Which orbitals give the best lower bound from a few operators: 7 electrons in 6 orbitals of the chloromethyl radical with its C–H3 and C–H4 bonds stretched to 1.80 Å

The chloromethyl radical (CH₂Cl, SMILES [CH2]Cl), with its C–H3 and C–H4 bonds stretched from 1.07 to 1.80 Å. It lies in the yz plane. We keep 7 electrons in 6 atom-centred combinations of ROHF/def2-SVP orbitals of the doublet, and freeze the other 18. They are 1 = s(C), 2 = s(H3), 3 = s(H4), 4 = py(Cl), 5 = py(C), 6 = px(C).

Let a_p and b_p remove an up and a down electron from orbital p, and E_pq = a_p†a_q + b_p†b_q. Then H = Σ h_pq E_pq + ½ Σ (pq|rs) (E_pq E_rs − δ_qr E_ps) is defined by these rounded integrals, with h_pq = h_qp and (pq|rs) = (qp|rs) = (rs|pq). Any others are set to zero. That can drop small repulsion integrals, apart from their mean field, which we add to h. With that and the rounding, this H is only a model of the active space. Energies are in millihartree.
h11 = −2851, h22 = −1890, h33 = −1890, h44 = −2172, h55 = −2643, h66 = −2505, h12 = −112, h13 = −112, h23 = −34, h24 = 7, h25 = −54, h34 = −7, h35 = 54, h45 = −85
(11|11) = 666, (11|22) = 309, (11|33) = 309, (11|44) = 244, (11|55) = 585, (11|66) = 540, (22|22) = 663, (22|33) = 167, (22|44) = 180, (22|55) = 300, (22|66) = 267, (33|33) = 663, (33|44) = 180, (33|55) = 300, (33|66) = 267, (44|44) = 542, (44|55) = 284, (44|66) = 289, (55|55) = 637, (55|66) = 527, (66|66) = 542
(12|12) = 4, (13|13) = 4, (15|15) = 103, (16|16) = 95, (25|25) = 7, (26|26) = 2, (35|35) = 7, (36|36) = 2, (45|45) = 3, (46|46) = 3, (56|56) = 30
(11|12) = −8, (11|13) = −8, (11|23) = 3, (11|25) = −14, (11|35) = 14, (11|45) = −11, (22|12) = −13, (22|13) = 2, (22|14) = −4, (22|15) = 53, (22|23) = −2, (22|24) = 7, (22|25) = 5, (22|35) = 9, (33|12) = 2, (33|13) = −13, (33|14) = 4, (33|15) = −53, (33|23) = −2, (33|25) = −9, (33|34) = −7, (33|35) = −5, (44|12) = 2, (44|13) = 2, (44|23) = 5, (44|25) = −4, (44|35) = 4, (55|23) = 3, (55|25) = −20, (55|35) = 20, (55|45) = −4, (66|12) = −2, (66|13) = −2, (66|23) = 4, (66|25) = −16, (66|35) = 16, (66|45) = −4
(12|15) = −2, (12|25) = 3, (13|15) = 2, (13|35) = −3, (14|15) = −7, (15|24) = 2, (15|25) = 11, (15|34) = 2, (15|35) = 11, (16|26) = 3, (16|36) = 3

E₀ is the lowest energy of this finite-basis H for 7 electrons with total spin 1/2. ⟨H⟩ is linear in the moments γ_pq = ⟨E_pq⟩ and Γ(pq|rs) = ⟨E_pq E_rs⟩ − δ_qr γ_ps, the spin-free one- and two-electron reduced density matrices (RDMs). As H is real, we can take the state to be real, with γ_pq = γ_qp and Γ(pq|rs) = Γ(rs|pq) = Γ(qp|sr). Minimizing ⟨H⟩ over all values of the moments that meet a chosen set of necessary conditions is a semidefinite program, and gives a lower bound (the variational 2-RDM method, or bootstrap).

Our operators are the excitations E_pq, the triplet excitations M_pq = √6 b_p†a_q, the singlet pairs S_pq = b_q a_p + b_p a_q, the triplet pairs T_pq = √6 a_q a_p, the hole pairs S† and T†, and c_p = √2 a_p and c†. The square roots only clear fractions. Averaging a state over all directions of its spin leaves γ and Γ unchanged, so we always do so, for trial states too. Then γ and Γ determine the averages of our operators' products. Normal ordering gives
⟨E_pq†E_rs⟩ = δ_pr γ_qs + Γ(qp|rs)
⟨M_pq†M_rs⟩ = 3δ_pr γ_qs − Γ(qp|rs) − 2Γ(qs|rp)
⟨T_pq†T_rs⟩ = Γ(pr|qs) − Γ(ps|qr)
For holes, add 2δ_pq w_rs + 2δ_rs w_pq − δ_ps w_rq − δ_rq w_ps to each Γ(pq|rs), where w = δ − γ.

The N-representability conditions that we impose are:
- Sum rules, two for the number of electrons and one for the total spin: Σ γ_pp = 7, Σ_r Γ(pq|rr) = 6γ_pq and Σ Γ(pq|qp) = −12.
- Box bounds: 0 ≤ γ_pp ≤ 2, 0 ≤ Γ(pp|qq) ≤ 4, and any other γ is within ±1 and Γ within ±2.
- ⟨A†A⟩ ≥ 0 for each single operator A above.
- The square O†O has ⟨O†O⟩ ≥ 0 for every real combination O of the operators in a chosen basis, so that their moment matrix ⟨A†B⟩ is positive semidefinite. It has a block for each type of operator, and the constant 1 counts as type E. Complete blocks give the P (S, T), Q (S†, T†) and G (E, M) conditions.

This H is small enough to diagonalize, so we do that first. To make a trial state, we take the main kets of the exact lowest state, and optimize and round their amplitudes. This trial state, which we don't normalize, gives an upper bound. In its kets, pq creates the singlet pair a_p†b_q† + a_q†b_p†, pp creates a_p†b_p†, and a lone p creates a_p†.
ψ = 50|12 35 44 6⟩ + 41|11 23 44 6⟩ − 32|11 25 44 6⟩ + 32|11 35 44 6⟩ + 29|15 23 44 6⟩ − 22|12 33 44 6⟩ − 22|13 22 44 6⟩ − 21|11 44 55 6⟩ − 19|12 44 55 6⟩ − 19|13 44 55 6⟩ − 14|11 22 44 6⟩ − 14|11 33 44 6⟩ + 13|22 35 44 6⟩ − 13|23 44 55 6⟩ − 13|25 33 44 6⟩ + 11|15 22 44 6⟩ − 11|15 33 44 6⟩ + 10|11 23 45 6⟩ − 10|22 33 44 6⟩ − 8|16 25 44 3⟩ + 6|11 24 55 6⟩ − 6|11 34 55 6⟩ − 6|12 33 45 6⟩ − 6|13 22 45 6⟩ − 6|13 44 56 2⟩ − 6|22 44 55 6⟩ − 6|33 44 55 6⟩ − 5|12 34 55 6⟩ + 5|13 24 55 6⟩ − 4|11 44 56 2⟩ + 4|11 44 56 3⟩ − 4|16 22 44 3⟩ − 4|16 44 55 2⟩ − 4|16 44 55 3⟩ − 4|22 33 45 6⟩ − 3|11 22 45 6⟩ − 3|11 33 45 6⟩ − 3|14 22 55 6⟩ + 3|14 33 55 6⟩ − 3|16 33 44 2⟩ − 3|22 34 55 6⟩ + 3|24 33 55 6⟩
Its energy is U ≈ −10289.194, and its correlation energy, counted from the determinant of its most occupied natural orbitals, is 83. The orbitals hold 1.37, 0.92, 0.93, 1.93, 0.85 and 1.00 electrons. By the gap we mean U minus the lower bound, and by a gain or loss a rise or fall of the lower bound. We also solve with complete blocks beforehand, and use that bound and E₀ to judge our progress and decide when to stop.

We start with these operators in the basis:
Complete blocks: S, S†, T
The bound is then −10602.

A complete block is the same condition in any orbitals, but a few operators are not, and nor are the box bounds. We add up to 24 operators in these orbitals, and then start again in localized orbitals that span the same space. To set that budget, we made a first run in each set of orbitals, not shown here. Each could go past 12 operators while its gap was still large, but had to stop once it had 24 or more. They added 27 and 24 respectively, and the second was cut off with its gap still large. We took the smallest number, but at least 12. At each step we look for single operators or small groups that would rule out the current minimizer, and shortlist them, mainly by cheap estimates that use ψ. We try each candidate by solving again, and keep the one that raises the bound most per operator. Those that we show or work through are picked afterwards: the winner, and a sample that favours large gains and violations. Choices are made before rounding, and ties or very near ties are broken arbitrarily. Gains, losses and computed bounds follow from the rounded gaps, so a very small gain or loss shows as zero. Moments, matrix entries, weights and other diagnostics are each rounded from unrounded values, so they can disagree in the last digits, or show as zero when small. Numbers are computed in floating point unless they are called proved. Proved bounds are rounded outwards, and the windows between them come from the printed numbers, as do percentages. By the minimizer we mean the optimal moments, taken near their analytic centre if they aren't unique.

In tables, O combines the new operators, and perhaps some already in the basis, so that its square has a negative average at the minimizer.

Steps 1 to 4, showing only what we keep:
step | gap | add | O | ⟨O†O⟩ | in ψ | gain
1 | 313 | E22, E33, E55, E66 | E66 − 0.9 E22 − 0.9 E33 + 0.9 E55 | −5.8 | 1.1 | 72
2 | 241.4 | E15 | E15 + 0.7 E22 − 0.7 E33 | −2.2 | 0.15 | 72.6
3 | 168.8 | E51 | E15 + 0.8 E22 − 0.8 E33 + 0.6 E51 | −0.54 | 0.10 | 14.2
4 | 154.6 | E41 | E41 − 0.6 E22 + 0.6 E33 | −2.1 | 0.19 | 12.3

The dual solution is a certificate: it writes ⟨H⟩ as the bound plus nonnegative terms, such as weighted squares. A term's slack is its value in ψ, so the slacks add up to the gap and show where the bound, or ψ, falls short. In a tight certificate, an operator's square can therefore have a large weight only if the operator nearly annihilates ψ. A certificate's split into squares isn't unique, so squares that we quote in different places can come from different splits. If a square averages to −v at the minimizer, forcing it up to zero should raise the bound by about kv²/2, where k is its stiffness. A new operator often gains more than that, since it allows other squares too. One extra solve gives the stiffness of every square: 1/k = gᵀ(∇²Φ)⁻¹g, where g is the gradient of that average with respect to the independent moments, and Φ = −μ Σ log det is the interior-point solver's barrier, summed over the blocks and scalar inequalities, at the central path's point with μ = gap/200.

Step 5. The gap is 142.3. We try 26 candidates, and show 13.
Terms with most slack, taking at most one from each block: the square of T15† with weight 34 has 35; the square of E66 − 0.71 E22 − 0.7 E33 + 0.55 E55 + … with weight 35 has 20.
(a) The minimizer has Γ(24|66) = 0.58 (−0.14 in ψ; coefficient 0 in ⟨H⟩), γ22 = 1.01, γ33 = 1.01, γ66 = 0.63, Γ(24|33) = −0.34, Γ(24|42) = −0.86, Γ(33|33) = 0.20, Γ(33|66) = 0.74 and Γ(66|66) = 0.05. For O = E42 − 0.8 E66 + 0.6 E33,
⟨O†O⟩ = [γ22 + Γ(24|42)] + 0.64[γ66 + Γ(66|66)] + 0.36[γ33 + Γ(33|33)] − 1.6Γ(24|66) + 1.2Γ(24|33) − 0.96Γ(33|66) = 0.15 + 0.44 + 0.44 − 0.93 − 0.41 − 0.71 = −1.02, against 0.29 in ψ.
Adding E42 would give the enlarged matrix the lowest eigenvalue −0.75, whose eigenvector's square has stiffness 21, which suggests a gain of 5.9. It gains 5.8.
(b) The minimizer has Γ(14|41) = −1.49 (−1.33 in ψ; coefficient 0 in ⟨H⟩). For A = E41, B = E53, C = E51 and D = E66,
⟨A†A⟩ = γ11 + Γ(14|41) = 0.036
⟨A†B⟩ = Γ(14|53) = −0.154, ⟨B†B⟩ = γ33 + Γ(35|53) = 0.88
⟨A†C⟩ = Γ(14|51) = −0.195, ⟨B†C⟩ = γ13 + Γ(15|53) = 0.06, ⟨C†C⟩ = γ11 + Γ(15|51) = 1.10
⟨A†D⟩ = Γ(14|66) = 0, ⟨B†D⟩ = Γ(35|66) = −0.53, ⟨C†D⟩ = Γ(15|66) = 0, ⟨D†D⟩ = γ66 + Γ(66|66) = 0.68
So O = A + 0.3B + 0.2C + 0.2D has ⟨O†O⟩ = −0.040, against 0.063 in ψ.
Adding E53 would give eigenvalue −0.16 and stiffness 110, so we expect 1.4. It gains 4.1.
Gains from other candidates: the constant → 6.8; E11 → 9.6; E12 → 3.1; E21 → 0.3; E43 → 5.8; E44 → 2.9; E52 → 4.1; E54 → 1.6; M15, M25 and M35 → 8.0; M45 and M55 → 6.3; T12†, T13† and T45† → 6.3.
We keep E11, which counts the electrons in s(C). The new certificate has E11 in the square of E22 + E33 − 0.89 E66 − 0.33 E11 + …, with weight 24.

Step 6. The gap is 132.7. We try 25 candidates, and show 11.
Slack in each block or other part of the certificate, leaving out any that rounds to zero: single operators 22, E 38, S 24, S† 24, T 25.
(a) The minimizer has Γ(12|66) = 0.83 (0.58 in ψ; coefficient −4 in ⟨H⟩, counting every term with this moment) and Γ(55|66) = 0.52 (0.85 in ψ). For A = E12, B = E66, C = E22 and D = E55,
⟨A†A⟩ = γ22 + Γ(12|21) = 0.72
⟨A†B⟩ = Γ(12|66) = 0.83, ⟨B†B⟩ = γ66 + Γ(66|66) = 0.78
⟨A†C⟩ = Γ(12|22) = 0.27, ⟨B†C⟩ = Γ(22|66) = 0.77, ⟨C†C⟩ = γ22 + Γ(22|22) = 1.15
⟨A†D⟩ = Γ(12|55) = 0.77, ⟨B†D⟩ = Γ(55|66) = 0.52, ⟨C†D⟩ = Γ(22|55) = 0.93, ⟨D†D⟩ = γ55 + Γ(55|55) = 1.20
So O = A − 0.9B + 0.7C − 0.6D has ⟨O†O⟩ = −0.88, against 0.41 in ψ.
Adding E12 would give eigenvalue −0.38 and stiffness 97, so we expect 7.0. It gains 13.9.
(b) The minimizer has Γ(14|42) = 0.27 (−0.56 in ψ; coefficient 0 in ⟨H⟩), γ11 = 1.60, γ12 = 0.50, γ22 = 0.97, Γ(14|41) = −1.56 and Γ(24|42) = −0.75. For O = E41 − 0.9 E42,
⟨O†O⟩ = [γ11 + Γ(14|41)] + 0.81[γ22 + Γ(24|42)] − 1.8[γ12 + Γ(14|42)] = 0.04 + 0.18 − 1.39 = −1.17, against 0.05 in ψ.
Adding E42 would give eigenvalue −0.90 and stiffness 18, so we expect 7.3. It gains 8.4.
Gains from other candidates: E13 → 13.9; E14 → 7.8; E32 → 5.3; E34 → 3.7; E35 → 4.1; E43 → 8.4; E53 → 9.0; M41 and M51 → 7.4; T12†, T13† and T45† → 9.3.
We keep E12, which moves an electron from s(H3) to s(C).

Step 7. The gap is 118.8. We try 24 candidates, and show 11.
(a) The minimizer has γ23 = 0.13 (−0.21 in ψ; coefficient −68 in ⟨H⟩) and γ11 = 1.57 (1.37 in ψ). For A = T12†, B = T13† and C = T45†,
⟨A†A⟩ = 6 − 3γ11 − 3γ22 + Γ(11|22) − Γ(12|21) = 0
⟨A†B⟩ = −3γ23 + Γ(11|23) − Γ(12|31) = −1.10, ⟨B†B⟩ = 6 − 3γ11 − 3γ33 + Γ(11|33) − Γ(13|31) = 0.04
⟨A†C⟩ = Γ(14|25) − Γ(15|24) = 0.99, ⟨B†C⟩ = Γ(14|35) − Γ(15|34) = 1.06, ⟨C†C⟩ = 6 − 3γ44 − 3γ55 + Γ(44|55) − Γ(45|54) = 0.18
So O = A + B − 0.9C has ⟨O†O⟩ = −5.7, against 0.15 in ψ.
Adding T12†, T13† and T45† would give eigenvalue −2.0 and stiffness 4.5, so we expect 9.0. They gain 4.7.
(b) The minimizer has Γ(12|66) = 0.15 (0.58 in ψ; coefficient −4 in ⟨H⟩) and γ23 = 0.13 (−0.21 in ψ; coefficient −68 in ⟨H⟩). For A = E13, B = E66, C = E12 and D = E33,
⟨A†A⟩ = γ33 + Γ(13|31) = 0.77
⟨A†B⟩ = Γ(13|66) = 0.81, ⟨B†B⟩ = γ66 + Γ(66|66) = 0.79
⟨A†C⟩ = γ23 + Γ(12|31) = 0.63, ⟨B†C⟩ = Γ(12|66) = 0.15, ⟨C†C⟩ = γ22 + Γ(12|21) = 0.74
⟨A†D⟩ = Γ(13|33) = 0.28, ⟨B†D⟩ = Γ(33|66) = 0.73, ⟨C†D⟩ = Γ(12|33) = 0.62, ⟨D†D⟩ = γ33 + Γ(33|33) = 1.16
So O = A − B − 0.8C + 0.6D has ⟨O†O⟩ = −1.1, against 0.62 in ψ.
Adding E13 would give eigenvalue −0.42 and stiffness 74, so we expect 6.5. It gains 16.9.
Gains from other candidates: E21 → 3.8; E23 → 3.3; E31 → 1.2; E35 → 4.9; E42 → 5.2; E43 → 7.3; E44 → 8.2; E52 → 8.5; M41 and M51 → 7.9.
We keep E13, which moves an electron from s(H4) to s(C). The new certificate has E13 in the square of E33 + 0.57 E13 − 0.55 E55 − 0.39 E11 + …, with weight 50.

Step 8. The gap is 101.9. We try 22 candidates, and show 6.
Terms with most slack: the square of E55 − 0.93 E22 − 0.92 E33 + 0.65 E11 + … with weight 29 has 26; the square of T56 + 0.34 T36 − 0.34 T26 − 0.22 T46 with weight 21 has 9; the square of S23† + 0.71 S22† + 0.7 S33† + 0.65 S12† + … with weight 8.7 has 6.
The off-diagonal moments that lower the minimizer's energy most, relative to ψ, are γ45 = 0.57 (0.26 in ψ; coefficient −170 in ⟨H⟩), γ23 = 0.08 (−0.21 in ψ; coefficient −68 in ⟨H⟩) and Γ(16|16) = −0.12 (0.00 in ψ; coefficient 95 in ⟨H⟩).
add | lowest eigenvector of the enlarged matrix | eigenvalue −v | eigenvector's square in ψ | k | kv²/2 | gain
E23 | 0.7 E23 + 0.5 E66 + 0.4 E41 − 0.2 E55 + … | −0.73 | 0.14 | 16 | 4.3 | 4.5
E44 | 0.6 E11 − 0.5 E44 + 0.5 E55 − 0.2 E12 + … | −0.33 | 0.19 | 130 | 7.1 | 5.7
E52 | 0.5 E52 + 0.5 E41 − 0.5 E66 + 0.3 E22 + … | −0.35 | 0.088 | 33 | 2.0 | 8.6
E54 | 0.8 E66 − 0.3 E54 − 0.3 E22 − 0.3 E33 + … | −0.082 | 0.31 | 78 | 0.3 | 0.4
M41, M51 | 0.9 M41 + 0.3 M51 | −0.45 | 0.051 | 84 | 8.5 | 7.5
T24†, T34† | 0.7 T24† − 0.7 T34† | −1.2 | 0.02 | 8.0 | 5.8 | 3.5
We keep E52, which moves an electron from s(H3) to py(C).

Step 9. The gap is 93.3. We try 22 candidates, and show 7.
Slack by part: single operators 11, E 28, S 19, S† 21, T 14.
add | eigenvector | −v | in ψ | k | kv²/2 | gain
E34 | 0.7 E66 + 0.5 E34 − 0.2 E11 + 0.2 E15 + … | −0.57 | 0.33 | 16 | 2.6 | 3.5
E42 | 0.7 E42 − 0.4 E66 − 0.4 E13 + 0.3 E11 + … | −0.41 | 0.11 | 9.2 | 0.8 | 1.2
E43 | 0.7 E43 + 0.6 E66 − 0.2 E11 + 0.2 E51 + … | −0.84 | 0.074 | 13 | 4.6 | 4.8
E44 | 0.6 E11 − 0.5 E44 − 0.3 E12 + 0.3 E55 + … | −0.32 | 0.16 | 75 | 3.8 | 4.7
E53 | 0.6 E66 + 0.5 E53 + 0.4 E41 − 0.4 E33 + … | −0.30 | 0.069 | 60 | 2.7 | 9.3
M41, M51 | 0.9 M41 + 0.3 M51 | −0.43 | 0.043 | 82 | 7.6 | 5.9
T12†, T15† | 0.7 T12† + 0.7 T15† | −0.61 | 0.13 | 26 | 4.8 | 3.3
We keep E53, which moves an electron from s(H4) to py(C). The new certificate has E53 in the square of E33 − 0.47 E55 − 0.39 E15 − 0.38 E66 − 0.35 E53 + …, with weight 67, and its cross terms with E53 supply 18 of the coefficient 32 of Γ(35|66) in ⟨H⟩.

Steps 10 to 20, showing only what we keep:
step | gap | add | O | ⟨O†O⟩ | in ψ | gain
10 | 84.0 | E45 | E45 − 0.7 E66 | −0.58 | 0.22 | 6.5
11 | 77.5 | 1 | E45 + 0.6 E55 + 0.3 E11 − 0.3 E66 − 1.3 | −0.071 | 0.22 | 6.9
12 | 70.6 | E54 | E54 − 0.9 E12 − 0.9 E13 + 0.9 E52 − 0.9 E53 − 0.7 E55 | −0.79 | 1.5 | 8.5
13 | 62.1 | E21 | E45 − 0.5 E21 + 0.5 E22 − 0.4 E11 | −0.22 | 0.14 | 4.5
14 | 57.6 | E25 | E41 − 0.7 E25 − 0.6 E15 + 0.3 E33 | −0.40 | 0.21 | 4.8
15 | 52.8 | E31 | E45 + 0.6 E33 − 0.5 E31 − 0.4 E11 | −0.13 | 0.15 | 4.1
16 | 48.7 | E35 | E41 − 0.6 E15 − 0.6 E35 − 0.3 E22 | −0.27 | 0.13 | 2.7
17 | 46.0 | E23 | E41 + 0.9 E23 − 0.6 E15 + 0.6 E66 + 0.4 E53 − 0.3 E21 | −0.47 | 0.27 | 1.9
18 | 44.1 | T12†, T13† | T12† + T13† | −0.88 | 0.15 | 5.4
19 | 38.7 | E32 | E41 − 0.8 E32 + 0.6 E35 + 0.5 E31 | −0.19 | 0.16 | 2.5
20 | 36.2 | E14 | E15 + 0.6 E22 − 0.6 E33 − 0.4 E14 + 0.4 E51 | −0.036 | 0.030 | 1.6

With 24 operators added, the bound is −10323.8 and the gap is 34.6.

The sum-of-squares certificate for the conditions that we chose, rounded to rational numbers and verified in exact arithmetic, proves E₀ ≥ −10323.8. These are some of its main squares:
weight | operator | slack
215 | E55 + 0.76 E11 + 0.66 E66 − 3.27 + … | 2.5
118 | E22 + 0.28 E33 + 0.27 E15 − 1.53 + … | 1.4
108 | E33 − 0.37 E15 − 0.21 E53 − 1.2 + … | 1.1

With the trial state, we have proved −10323.8 ≤ E₀ ≤ −10289.1, a window of 34.7, or 42% of ψ's correlation energy. Our earlier diagonalization gave E₀ ≈ −10292.7, so the lower bound is off by 31.1 and the upper by 3.6.

Now take localized orbitals. In terms of the first set of orbitals χ, they are:
1 = σ(H3–C–H4) ≈ 0.84χ1 + 0.38χ2 + 0.38χ3
2 = py(Cl) ≈ −0.09χ2 + 0.09χ3 + 0.98χ4 + 0.15χ5
3 = σ′(H3–C–H4) ≈ 0.54χ2 − 0.54χ3 + 0.64χ5
4 = px(C) ≈ χ6
5 = σ*(C–H3) ≈ 0.38χ1 − 0.73χ2 − 0.11χ3 − 0.14χ4 + 0.53χ5
6 = σ*(C–H4) ≈ 0.38χ1 − 0.11χ2 − 0.73χ3 + 0.14χ4 − 0.53χ5
The integrals are rounded afresh, so E₀ may change a little:
h11 = −2726, h22 = −2201, h33 = −2255, h44 = −2507, h55 = −2130, h66 = −2130, h15 = −250, h16 = −250, h23 = −126, h25 = −55, h26 = 55, h35 = −272, h36 = 272, h56 = 86
(11|11) = 484, (11|22) = 234, (11|33) = 390, (11|44) = 459, (11|55) = 421, (11|66) = 421, (22|22) = 521, (22|33) = 219, (22|44) = 293, (22|55) = 233, (22|66) = 233, (33|33) = 377, (33|44) = 350, (33|55) = 385, (33|66) = 385, (44|44) = 542, (44|55) = 394, (44|66) = 394, (55|55) = 521, (55|66) = 311, (66|66) = 521
(12|12) = 2, (13|13) = 100, (14|14) = 72, (15|15) = 75, (16|16) = 75, (23|23) = 5, (24|24) = 3, (25|25) = 11, (26|26) = 11, (34|34) = 12, (35|35) = 102, (36|36) = 102, (45|45) = 22, (46|46) = 22, (56|56) = 23
(11|15) = 72, (11|16) = 72, (11|23) = 12, (11|25) = 24, (11|26) = −24, (11|35) = 58, (11|36) = −58, (11|56) = −18, (22|15) = 18, (22|16) = 18, (22|23) = 11, (22|25) = −37, (22|26) = 37, (22|35) = 37, (22|36) = −37, (22|56) = −28, (33|15) = 11, (33|16) = 11, (33|23) = 4, (33|25) = 22, (33|26) = −22, (33|35) = 13, (33|36) = −13, (33|56) = −7, (44|15) = 87, (44|16) = 87, (44|23) = 23, (44|25) = 18, (44|26) = −18, (44|35) = 87, (44|36) = −87, (44|56) = −43, (55|12) = −3, (55|13) = 92, (55|15) = 28, (55|16) = 34, (55|23) = 6, (55|25) = 35, (55|26) = −13, (55|35) = −32, (55|36) = −86, (55|56) = −13, (66|12) = 3, (66|13) = −92, (66|15) = 34, (66|16) = 28, (66|23) = 6, (66|25) = 13, (66|26) = −35, (66|35) = 86, (66|36) = 32, (66|56) = −13
(12|15) = 6, (12|16) = −6, (12|35) = 5, (12|36) = 5, (13|15) = 12, (13|16) = −12, (13|25) = 9, (13|26) = 9, (13|35) = −46, (13|36) = −46, (14|45) = 28, (14|46) = 28, (15|16) = 21, (15|23) = 9, (15|26) = −4, (15|35) = 62, (15|36) = −20, (15|56) = −15, (16|23) = 9, (16|25) = 4, (16|35) = 20, (16|36) = −62, (16|56) = −15, (23|25) = 2, (23|26) = −2, (23|35) = 13, (23|36) = −13, (23|56) = −8, (24|34) = 2, (24|45) = 2, (24|46) = −2, (25|26) = −8, (25|35) = −5, (25|36) = −9, (26|35) = −9, (26|36) = −5, (34|45) = 10, (34|46) = −10, (35|36) = −2, (35|56) = −30, (36|56) = 30, (45|46) = 3

As before, we first diagonalize H, solve with complete blocks, and make a trial state:
ψ = 100|11 22 33 4⟩ − 16|11 22 55 4⟩ − 16|11 22 66 4⟩ + 10|13 22 55 4⟩ − 10|13 22 66 4⟩ + 8|22 33 45 1⟩ + 8|22 33 46 1⟩ − 8|22 33 55 4⟩ − 8|22 33 66 4⟩ − 7|11 22 34 5⟩ + 7|11 22 34 6⟩ − 5|11 22 56 4⟩ + 4|22 55 66 4⟩ − 3|11 22 35 4⟩ + 3|11 22 36 4⟩ + 3|15 22 36 4⟩ − 2|11 23 55 4⟩ − 2|11 23 56 4⟩ − 2|11 23 66 4⟩ − 2|13 22 46 5⟩ + 2|15 22 33 4⟩ + 2|16 22 33 4⟩ − 2|22 33 56 4⟩ − 2|22 34 55 6⟩ − 2|22 45 66 1⟩ − 2|22 46 55 1⟩ + |22 34 66 5⟩
Its energy is U ≈ −10296.582, and its correlation energy, counted from its first ket, is 83. The orbitals hold 1.91, 2.00, 1.84, 1.00, 0.12 and 0.12 electrons, each rounded separately.

With the same starting basis, the bound is −10723.

Step 1. The gap is 426. We try 13 candidates, and show 8.
Slack by part: box bounds 4, single operators 4, S 41, S† 71, T 306.
Terms with most slack: the square of T56 − 0.94 T13 + 0.79 T35 + 0.79 T36 + … with weight 19 has 90; the square of S56† + 0.88 S36† − 0.88 S35† + 0.79 S15† + … with weight 14 has 31.
Off the diagonal, the energy is lowered most by γ23 = 0.58 (0.01 in ψ; coefficient −252 in ⟨H⟩), Γ(13|55) = −0.71 (−0.09 in ψ; coefficient 184 in ⟨H⟩), Γ(13|66) = 0.71 (0.09 in ψ; coefficient −184 in ⟨H⟩) and Γ(16|44) = −0.54 (−0.03 in ψ; coefficient 174 in ⟨H⟩).
add | eigenvector | −v | in ψ | k | kv²/2 | gain
E12, E35 | 0.7 E35 − 0.7 E12 | −1.1 | 0.08 | 37 | 22 | 15
E21, E25, E26 | 0.7 E21 + 0.5 E25 + 0.5 E26 | −1.8 | <0.01 | 31 | 50 | 28
T12†, T25† | 0.7 T25† + 0.7 T12† | −2.3 | <0.01 | 23 | 61 | 27
T12†, T25†, T26† | 0.7 T12† + 0.5 T25† + 0.5 T26† | −2.9 | 0 | 35 | 147 | 79
T12†, T25†, T35† | 0.8 T25† + 0.6 T12† + 0.3 T35† | −2.6 | 0.02 | 18 | 61 | 36
T12†, T26† | 0.7 T26† + 0.7 T12† | −2.3 | <0.01 | 23 | 61 | 27
T15†, T23† | 0.7 T15† − 0.7 T23† | −2.4 | 0.07 | 13 | 37 | 23
T16†, T23† | 0.7 T16† − 0.7 T23† | −2.4 | 0.07 | 13 | 37 | 23
We keep T12†, T25† and T26†. Since T25† puts an electron into the nearly full py(Cl), it nearly annihilates ψ, and its square averages to only 0.0041 there. The new certificate has T25† in the square of T25† + 0.62 T12† − 0.03 T26†, with weight 24.

Step 2. The gap is 347. We try 12 candidates, and show 7.
(a) The minimizer has γ66 = 0.74 (0.12 in ψ) and γ23 = 0.60 (0.01 in ψ; coefficient −252 in ⟨H⟩). For A = T26† and B = T36†,
⟨A†A⟩ = 6 − 3γ22 − 3γ66 + Γ(22|66) − Γ(26|62) = 0.24
⟨A†B⟩ = −3γ23 + Γ(23|66) − Γ(26|63) = −1.97, ⟨B†B⟩ = 6 − 3γ33 − 3γ66 + Γ(33|66) − Γ(36|63) = 0.36
So O = A + B has ⟨O†O⟩ = −3.3, against 0.20 in ψ.
Adding T36† would give eigenvalue −1.8 and stiffness 8.3, so we expect 13. It gains 19.
(b) The minimizer has γ66 = 0.74 (0.12 in ψ) and γ55 = 0.74 (0.12 in ψ). For A = T15† and B = T16†,
⟨A†A⟩ = 6 − 3γ11 − 3γ55 + Γ(11|55) − Γ(15|51) = 0
⟨A†B⟩ = −3γ56 + Γ(11|56) − Γ(15|61) = 1.25, ⟨B†B⟩ = 6 − 3γ11 − 3γ66 + Γ(11|66) − Γ(16|61) = 0
So O = A − B has ⟨O†O⟩ = −2.5, against 0.36 in ψ.
Adding T15† and T16† would give eigenvalue −2.2 and stiffness 26, so we expect 63. They gain 60, and separately they gain 3 and 3.
Gains from other candidates: E15 and E63 → 15; M21 and M31 → 30; T23† → 21; T35† → 19; T56† → 13.
We keep T15† and T16†. The new certificate has T16† in the square of T16† − T15† − 0.26 T12† + 0.09 T26† + …, with weight 25, and its cross terms with T16† supply 152 of the coefficient 172 of γ56 in ⟨H⟩.

Step 3. The gap is 287.0. We try 12 candidates, and show 6.
(a) The minimizer has γ55 = 0.70 (0.12 in ψ) and Γ(22|35) = 0.70 (0.02 in ψ; coefficient 74 in ⟨H⟩). For A = T23† and B = T25†,
⟨A†A⟩ = 6 − 3γ22 − 3γ33 + Γ(22|33) − Γ(23|32) = 0
⟨A†B⟩ = −3γ35 + Γ(22|35) − Γ(23|52) = 1.30, ⟨B†B⟩ = 6 − 3γ22 − 3γ55 + Γ(22|55) − Γ(25|52) = 0.19
So O = A − 0.9B has ⟨O†O⟩ = −2.2, against less than 0.01 in ψ.
Adding T23† would give eigenvalue −1.9 and stiffness 37, so we expect 67. It gains 38.1.
(b) The minimizer has Γ(15|26) = 1.21 (0.00 in ψ; coefficient −8 in ⟨H⟩) and Γ(16|25) = −1.21 (0.00 in ψ; coefficient 8 in ⟨H⟩). For A = T12† and B = T56†,
⟨A†A⟩ = 6 − 3γ11 − 3γ22 + Γ(11|22) − Γ(12|21) = 0.65
⟨A†B⟩ = Γ(15|26) − Γ(16|25) = 2.41, ⟨B†B⟩ = 6 − 3γ55 − 3γ66 + Γ(55|66) − Γ(56|65) = 3.39
So O = A − 0.6B has ⟨O†O⟩ = −1.0, against 1.9 in ψ.
Adding T56† would give eigenvalue −0.83 and stiffness 34, so we expect 12. It gains 8.1.
Gains from other candidates: E11 and E23 → 13.7; M21 and M31 → 32.7; T24† and T34† → 18.1; T36† → 25.1.
We keep T23†, which puts a triplet pair into py(Cl) and σ′(H3–C–H4). Since T23† puts an electron into the nearly full py(Cl), it nearly annihilates ψ, and its square averages to about 0 there. The new certificate has T23† in the square of T23† − 0.3 T25† + 0.3 T26† − 0.09 T16† + …, with weight 39, and its cross terms with T23† supply 6.9 of the coefficient 18 of Γ(13|62) in ⟨H⟩.

Step 4. The gap is 248.9. We try 12 candidates, and show 8.
Slack by part: box bounds 13, single operators 9, S 24, S† 71, T 122, T† 10.
Terms with most slack: the square of T56 − 0.73 T13 − 0.35 T16 + 0.34 T15 + … with weight 26 has 70; the square of S56† − 0.83 S35† + 0.81 S11† + 0.79 S36† + … with weight 16 has 32.
(a) The minimizer has γ23 = 0.54 (0.01 in ψ; coefficient −252 in ⟨H⟩) and γ55 = 0.65 (0.12 in ψ). For A = T35† and B = T25†,
⟨A†A⟩ = 6 − 3γ33 − 3γ55 + Γ(33|55) − Γ(35|53) = 0
⟨A†B⟩ = −3γ23 + Γ(23|55) − Γ(25|53) = −1.54, ⟨B†B⟩ = 6 − 3γ22 − 3γ55 + Γ(22|55) − Γ(25|52) = 0.36
So O = A + 0.9B has ⟨O†O⟩ = −2.5, against 0.20 in ψ.
Adding T35† would give eigenvalue −1.9 and stiffness 23, so we expect 42. It gains 34.9.
(b) The minimizer has Γ(16|35) = −1.09 (−0.07 in ψ; coefficient 40 in ⟨H⟩) and Γ(35|63) = 0.56 (−0.03 in ψ; coefficient −4 in ⟨H⟩). For A = E35, B = E36 and C = E61,
⟨A†A⟩ = γ55 + Γ(35|53) = 0.50
⟨A†B⟩ = γ56 + Γ(35|63) = 0.79, ⟨B†B⟩ = γ66 + Γ(36|63) = 0.50
⟨A†C⟩ = Γ(16|35) = −1.09, ⟨B†C⟩ = Γ(16|36) = 0.09, ⟨C†C⟩ = γ11 + Γ(16|61) = 1.38
So O = A − 0.7B + 0.6C has ⟨O†O⟩ = −1.2, against 0.52 in ψ.
Adding E35, E36 and E61 would give eigenvalue −0.68 and stiffness 99, so we expect 23. They gain 22.5.
(c) The minimizer has γ23 = 0.54 (0.01 in ψ; coefficient −252 in ⟨H⟩) and γ66 = 0.65 (0.12 in ψ). For A = T36† and B = T26†,
⟨A†A⟩ = 6 − 3γ33 − 3γ66 + Γ(33|66) − Γ(36|63) = 0
⟨A†B⟩ = −3γ23 + Γ(23|66) − Γ(26|63) = −1.54, ⟨B†B⟩ = 6 − 3γ22 − 3γ66 + Γ(22|66) − Γ(26|62) = 0.36
So O = A + 0.9B has ⟨O†O⟩ = −2.5, against 0.20 in ψ.
Adding T36† would give eigenvalue −1.9 and stiffness 23, so we expect 42. It gains 34.9.
Gains from other candidates: M21, M25 and M31 → 37.0; M21, M26 and M31 → 37.0; M21 and M31 → 32.3; T13† → 26.5; T56† → 17.3.
We keep T35†, which puts a triplet pair into σ′(H3–C–H4) and σ*(C–H3). The new certificate has T35† in the square of T25† + 0.88 T35† − 0.67 T26† + 0.56 T16† + …, with weight 14, and its cross terms with T35† supply −76 of the coefficient −252 of γ23 in ⟨H⟩.

Step 5. The gap is 214.0. We try 12 candidates, and show 6.
Off the diagonal, the energy is lowered most by Γ(36|44) = 0.46 (−0.01 in ψ; coefficient −174 in ⟨H⟩), Γ(16|44) = −0.50 (−0.03 in ψ; coefficient 174 in ⟨H⟩), Γ(13|55) = −0.53 (−0.09 in ψ; coefficient 184 in ⟨H⟩) and γ23 = 0.30 (0.01 in ψ; coefficient −252 in ⟨H⟩).
add | eigenvector | −v | in ψ | k | kv²/2 | gain
E21, E31 | 0.8 E21 + 0.6 E31 | −0.93 | 0.063 | 26 | 11 | 10.5
E21, E31, E36 | 0.8 E21 + 0.6 E31 − 0.3 E36 | −1.1 | 0.05 | 42 | 25 | 17.7
E24, E34 | 0.8 E34 − 0.7 E24 | −1.0 | 0.06 | 23 | 12 | 11.8
M21, M31 | 0.8 M21 + 0.6 M31 | −1.5 | 0.10 | 22 | 25 | 21.2
T13† | 0.7 T13† − 0.4 T12† − 0.4 T26† − 0.3 T23† + … | −2.7 | 0.04 | 10 | 36 | 30.4
T36† | 0.7 T36† − 0.4 T16† + 0.4 T26† + 0.2 T35† + … | −1.9 | 0.07 | 20 | 36 | 27.6
We keep T13†, which puts a triplet pair into σ(H3–C–H4) and σ′(H3–C–H4). The new certificate has T13† in the square of T15† − 0.68 T16† + 0.65 T12† − 0.52 T13† + …, with weight 15, and its cross terms with T13† supply 16 of the coefficient 24 of Γ(13|51) in ⟨H⟩.

Step 6. The gap is 183.6. We try 12 candidates.
As a check, we then solve for each operator not yet in block T†, with these gains: T14† → 0.0; T24† → 0.0; T34† → 0.0; T36† → 33.4; T45† → 0.0; T46† → 0.0; T56† → 17.5.
The best of these is also the best of our candidates. We keep T36†, which puts a triplet pair into σ′(H3–C–H4) and σ*(C–H4).

Step 7. The gap is 150.2. We try 12 candidates, and show 7.
Slack by part: single operators 2, S 20, S† 39, T 75, T† 14.
(a) The minimizer has Γ(11|33) = 2.55 (3.56 in ψ) and Γ(16|35) = −1.13 (−0.07 in ψ; coefficient 40 in ⟨H⟩). For A = T13† and B = T56†,
⟨A†A⟩ = 6 − 3γ11 − 3γ33 + Γ(11|33) − Γ(13|31) = 0.27
⟨A†B⟩ = Γ(15|36) − Γ(16|35) = 2.25, ⟨B†B⟩ = 6 − 3γ55 − 3γ66 + Γ(55|66) − Γ(56|65) = 4.45
So O = A − 0.4B has ⟨O†O⟩ = −0.82, against 0.74 in ψ.
Adding T56† would give eigenvalue −0.83 and stiffness 62, so we expect 21. It gains 19.0.
(b) The minimizer has Γ(23|33) = 0.33 (0.00 in ψ; coefficient 8 in ⟨H⟩), γ33 = 1.58 (1.84 in ψ), Γ(22|33) = 3.09, Γ(23|32) = −1.50 and Γ(33|33) = 1.58. For O = M23 + M33,
⟨O†O⟩ = [3γ33 − 2Γ(22|33) − Γ(23|32)] + [3γ33 − 3Γ(33|33)] − 6Γ(23|33) = 0.06 + 0.00 − 1.98 = −1.92, against 0.16 in ψ.
Adding M23 and M33 would give eigenvalue −1.0 and stiffness 15, so we expect 7.5. They gain 11.7.
Gains from other candidates: E24 and E34 → 7.0; E35 and E61 → 5.2; E36 and E51 → 5.2; M23, M33 and M44 → 12.9; T24† and T34† → 15.9.
We keep T56†, which puts a triplet pair into σ*(C–H3) and σ*(C–H4).

Step 8, showing only what we keep:
step | gap | add | O | ⟨O†O⟩ | in ψ | gain
8 | 131.2 | T24†, T34† | T24† + T34† | −4.9 | 0.18 | 21.6

Step 9. The gap is 109.6. We try 26 candidates, and show 4.
Off the diagonal, the energy is lowered most by Γ(36|44) = 0.18 (−0.01 in ψ; coefficient −174 in ⟨H⟩), Γ(35|44) = −0.18 (0.01 in ψ; coefficient 174 in ⟨H⟩) and Γ(44|56) = 0.40 (0.04 in ψ; coefficient −86 in ⟨H⟩).
Gains from some candidates: E15, E16, E53 and E63 → 13.0; M13, M31, M56 and M65 → 1.6; M25, M33, M35 and M36 → 3.5; T46† → 0.7.
A larger group can help where its members can't. So when progress is slow, we may also add many of a block's operators at once, and repeatedly drop those that the certificate needs least. Of the groups along the way that are small enough for one step (never over 14) and keep over 15% of the gain that the pruning starts with, we take the one that gains most per operator. Blocks that are hardly violated or lack fewer than four operators are left out. A dash means that the operators added gain too little to be worth pruning, or that pruning left no such group.
block | lowest eigenvalue if complete | missing operators | gain from all | group left by pruning | its gain | per operator
E | −1.2 | 37 | 87.9 | 1, E15, E16, E33, E35, E36, E51, E53, E55, E63, E65 | 63.9 | 5.8
M | −1.1 | 36 | 18.7 | M15, M16, M21, M33, M35, M36, M53, M63 | 5.4 | 0.68
We keep the constant, E15, E16, E33, E35, E36, E51, E53, E55, E63 and E65.

Step 10, showing only what we keep:
step | gap | add | O | ⟨O†O⟩ | in ψ | gain
10 | 45.7 | E44 | E44 + 0.8 E35 + 0.6 E15 − 0.5 E33 + 0.3 E53 | −0.47 | 0.12 | 8.7

With 24 operators added, the bound is −10333.6 and the gap is 37.0.

The sum-of-squares certificate for the conditions that we chose, rounded to rational numbers and verified in exact arithmetic, proves E₀ ≥ −10333.7. These are some of its main squares:
weight | operator | slack
114 | S13† − 0.27 S35† − 0.27 S36† − 0.12 S66† + … | 0.6
59 | S66 + 0.66 S36 + 0.19 S33 − 0.19 S13 + … | 1.6
58 | S55 − 0.66 S35 − 0.23 S36 + 0.19 S33 + … | 0.9
To see why S13† and S66† go together, note that S13†|13 22 66 4⟩ = −S66†|11 22 33 4⟩. These kets have amplitudes −10 and 100 in ψ, so they cancel in S13† − 0.1 S66†. Its square averages to 0.040 in ψ, against 0.076 for S13† alone.
Note that S66|11 22 66 4⟩ = S33|11 22 33 4⟩. These kets have amplitudes −16 and 100 in ψ, so they cancel in S66 + 0.16 S33. Its square averages to 0.10 in ψ, against 0.19 for S66 alone.
Note that S55|11 22 55 4⟩ = S33|11 22 33 4⟩. These kets have amplitudes −16 and 100 in ψ, so they cancel in S55 + 0.16 S33. Its square averages to 0.10 in ψ, against 0.19 for S55 alone.

With the trial state, we have proved −10333.7 ≤ E₀ ≤ −10296.5, a window of 37.2, or 45% of ψ's correlation energy. Our earlier diagonalization gave E₀ ≈ −10298.5, so the lower bound is off by 35.2 and the upper by 2.0.

Each set of orbitals has its own trial state, and complete blocks would leave them gaps of 15.73 and 13.79. So to compare them, we give how far each gap is above that:
operators added, at most | atom-centred orbitals | localized orbitals
0 | 297 | 412
5 | 153.1 | 273.2
10 | 86.2 | 117.4
14 | 54.9 | 95.8
19 | 30.3 | 95.8
24 | 18.9 | 23.2